A contact force in a quadratic-plus-cubic potential

(a) A particle on the line has H = −d²/dx² − 4δ(x) + V with V = |x|³/4 + 4x² (ħ²/2m = 1). Enclose its lowest energy E₀.
(b) As in (a), with V = |x|³/4 + 9x².

Bounds are rounded outwards (lower ones down, upper ones up). Gaps and percentages come from the rounded numbers as printed.

(a) The ground state is even, so work on x > 0. The energy is ∫(ψ′² + Vψ²) − 2ψ(0)². Completing the square with any W gives ∫((ψ′ + Wψ)² + Uψ²), with U = V + W′ − W², plus a boundary term. The boundary term is (W(0) − 2)ψ(0)², so W(0) = 2 gives E₀ ≥ inf U.

For W = 2, U = x³/4 + 4x² − 4, and
  U + 4 = x³/4 + 4x² ≥ 0
so E₀ ≥ −4.

With W = 2 + ax, inf U is largest near a = 0.460. For W = 2 + x/2, U = x³/4 + 4x² + 1/2 − (x²/4 + 2x + 4), and
  U + 113/30 = x³/4 + 15x²/4 − 2x + 4/15 = (15/4)(x − 4/15)² + x³/4 ≥ 0
so E₀ ≥ −113/30 > −3.767.

Upper bound. In this form of the energy a trial state needs no condition at 0. Take ψ = (1 + x)φ with φ = e^(−3x), so that ψ′/φ = −3x − 2. Averaging over the normalized φ², ⟨xⁿ⁺¹⟩/⟨xⁿ⟩ = (n + 1)/6, so ⟨x⟩ = 1/6, ⟨x²⟩ = 1/18, ⟨x³⟩ = 1/36, ⟨x⁴⟩ = 1/54 and ⟨x⁵⟩ = 5/324. Then
  norm = ⟨x² + 2x + 1⟩ = 1/18 + 1/3 + 1 = 25/18
  kinetic = ⟨9x² + 12x + 4⟩ = 1/2 + 2 + 4 = 13/2
  potential = ⟨x⁵/4 + 9x⁴/2 + 33x³/4 + 4x²⟩ = 5/1296 + 1/12 + 11/48 + 2/9 = 349/648
Also ψ(0)²/∫φ² = 6, so E₀ ≤ (13/2 + 349/648 − 12)/(25/18) = −643/180 < −3.572.

So −3.767 ≤ E₀ ≤ −3.572, a gap of 47% of the height above the sum of min V and the bare contact level (0.415). Numerically (uncertified) E₀ ≈ −3.5850. On the same scale the lower bounds −4.000 and −3.767 miss it by 100% and 44%, and the upper by 3.1%.

(b) The boundary term is (W(0) − 2)ψ(0)², so W(0) = 2 gives E₀ ≥ inf U.

For W = 2, U = x³/4 + 9x² − 4, and
  U + 4 = x³/4 + 9x² ≥ 0
so E₀ ≥ −4.

With W = 2 + ax, inf U is largest near a = 0.929. For W = 2 + x, U = x³/4 + 9x² + 1 − (x² + 4x + 4), and
  U + 7/2 = x³/4 + 8x² − 4x + 1/2 = 8(x − 1/4)² + x³/4 ≥ 0
so E₀ ≥ −7/2 = −3.5.

Upper bound. Take ψ = (1 + 3x/2)φ with φ = e^(−7x/2), so that ψ′/φ = −21x/4 − 2. Averaging over the normalized φ², ⟨xⁿ⁺¹⟩/⟨xⁿ⟩ = (n + 1)/7, so ⟨x⟩ = 1/7, ⟨x²⟩ = 2/49, ⟨x³⟩ = 6/343, ⟨x⁴⟩ = 24/2401 and ⟨x⁵⟩ = 120/16807. Then
  norm = ⟨9x²/4 + 3x + 1⟩ = 9/98 + 3/7 + 1 = 149/98
  kinetic = ⟨441x²/16 + 21x + 4⟩ = 9/8 + 3 + 4 = 65/8
  potential = ⟨9x⁵/16 + 21x⁴ + 109x³/4 + 9x²⟩ = 135/33614 + 72/343 + 327/686 + 18/49 = 17781/16807
Also ψ(0)²/∫φ² = 7, so E₀ ≤ (65/8 + 17781/16807 − 14)/(149/98) < −3.168.

So −3.500 ≤ E₀ ≤ −3.168, a gap of 41% of the height above the sum of min V and the bare contact level (0.805). Numerically (uncertified) E₀ ≈ −3.1946. On the same scale the lower bounds −4.000 and −3.500 miss it by 100% and 38%, and the upper by 3.3%.